A three-state model of the dipole moment μ_z of stannylene, bounded by hand

Stannylene, SnH₂, lies in the yz plane, with z pointing from Sn along the bisector of its two equal bonds. It has Sn–H = 1.79 Å and ∠HSnH = 90°. Take the Coulomb Hamiltonian Ĥ of 6 electrons (18 more are frozen) in 7 orbitals: 5a₁² 3b₂² 6a₁² of Hartree–Fock (RHF) in def2-TZVP (whose core potential replaces a further 28 electrons, not counted in the labels), and the span of their 4 most occupied MP2 natural virtuals. A is the dipole moment μ_z, Σqz over all charges q, about the centre of nuclear charge (in D).

Keep only the RHF determinant Φ and the normalized parts 6a₁² → 3b₁² of ĤΦ and 6a₁ → 7a₁ of AΦ. In that order, rounding defines a finite model. With rows separated by semicolons, the energy above Φ's, in 0.01 Eh, is
H = [0, 5, 0; 5, 39, 0; 0, 0, 51],
and A = −0.751 + 0.1B, with
B = [0, 0, 49; 0, 24, 0; 49, 0, −32].
Enclose ⟨B⟩ in the lowest eigenvector ψ of H, whose eigenvalue is E₀. Bounds are rounded outwards.

The bounds on s² and 2sΔ, and the second proof's energy U, are rounded up before they are used. Widths and the percentage come from the printed numbers.

Without its first row and column, H has Gershgorin discs that start at 39 and 51. By interlacing, its second eigenvalue is at least β = 39. The discs of B give −81 ≤ B ≤ 49. A trial vector with mean energy U and variance σ² is within an angle of ψ whose sine s obeys s² ≤ σ²/(σ² + (β − U)²). If B has mean b and variance Δ² in it, splitting ψ along and across it gives b − 2sΔ − s²(b + 81) ≤ ⟨B⟩ ≤ b + 2sΔ + s²(49 − b).

Φ itself has U = b = 0, σ² = 5² = 25 and Δ² = 49² = 2401. So s² ≤ 25/(25 + 39²) ≈ 0.0162, 2sΔ ≤ 12.5, and ⟨B⟩ lies in [−14, 14].

First-order perturbation theory gives (1, −5/39, 0/51), and 20 times that rounds to v = (20, −3, 0). Then v·v = 409, Hv = (−15, −17, 0) and Bv = (0, −72, 980), so U = −249/409 ≈ −0.608802, σ² = 514/409 − U² ≈ 0.88608, b = 216/409 ≈ 0.528 and Δ² = 965584/409 − b² ≈ 2361. So s² ≤ 0.88608/(0.88608 + 39.609²) ≈ 0.000565, 2sΔ ≤ 2.31, and ⟨B⟩ lies in [−1.9, 2.9].

Correcting each entry but the first by its residual over H_ii − U gives (20, −3 + 18.8/39.6, 0/51.6), and 5 times that rounds to v = (100, −13, 0). Then v·v = 10169, Hv = (−65, −7, 0) and Bv = (0, −312, 4900), so U = −6409/10169 ≈ −0.6302488, σ² = 4274/10169 − U² ≈ 0.023083, b = 4056/10169 ≈ 0.399 and Δ² = 24107344/10169 − b² ≈ 2371. So s² ≤ 0.023083/(0.023083 + 39.63²) ≈ 1.47×10⁻⁵, 2sΔ ≤ 0.374, and ⟨B⟩ lies in [0.02, 0.78].

Correcting each entry but the first by its residual over H_ii − U gives (100, −13 + 15.2/39.6, 0/51.6), and 5 times that rounds to v = (500, −63, 0). Then v·v = 253969, Hv = (−315, 43, 0) and Bv = (0, −1512, 24500), so U = −160209/253969 ≈ −0.6308210845, σ² = 101074/253969 − U² ≈ 4.2465×10⁻⁵, b = 95256/253969 ≈ 0.375 and Δ² = 602536144/253969 − b² ≈ 2372. So s² ≤ 4.2465×10⁻⁵/(4.2465×10⁻⁵ + 39.631²) ≈ 2.71×10⁻⁸, 2sΔ ≤ 0.0161, and ⟨B⟩ lies in [0.358, 0.392].

A second proof needs no gap. If H + λB − L is positive, its mean in ψ gives λ⟨B⟩ ≥ L − E₀ ≥ L − U, with U = −0.63082 from the last v. Each L is just under the lowest eigenvalue of H + λB, found numerically, at the best of 12 round λ of each sign. For λ = 0.001 and L = −0.6305 that matrix is [0.6305, 5, 0.049; 5, 39.6545, 0; 0.049, 0, 51.5985]. Eliminating from the last row up, exactly but shown rounded, leaves [0.630453, 5; 5, 39.6545], and finally 0.630453 − 5²/39.6545 ≈ 8×10⁻⁶. All pivots are positive, so ⟨B⟩ ≥ (−0.6305 + 0.63082)/0.001 = 0.32.

For λ = −0.001 and L = −0.63125 that matrix is [0.63125, 5, −0.049; 5, 39.60725, 0; −0.049, 0, 51.66325]. Eliminating from the last row up, exactly but shown rounded, leaves [0.631204, 5; 5, 39.60725], and finally 0.631204 − 5²/39.60725 ≈ 6×10⁻⁶. All pivots are positive, so ⟨B⟩ ≤ (−0.63125 + 0.63082)/(−0.001) = 0.43.

The first proof's best interval is 3.2 times narrower than the second's. Together they put ⟨B⟩ in [0.358, 0.392], and this model's ⟨A⟩ in [−0.7152, −0.7118] D. Diagonalization (uncertified) gives E₀ = −0.63082, a second eigenvalue of 39.6 against β = 39, and ⟨B⟩ = 0.376, of whose size the width is 9.0%. With all ¹A₁ states of these orbitals, ⟨A⟩ would be −0.72; the bounds cover neither the truncation nor the rounding.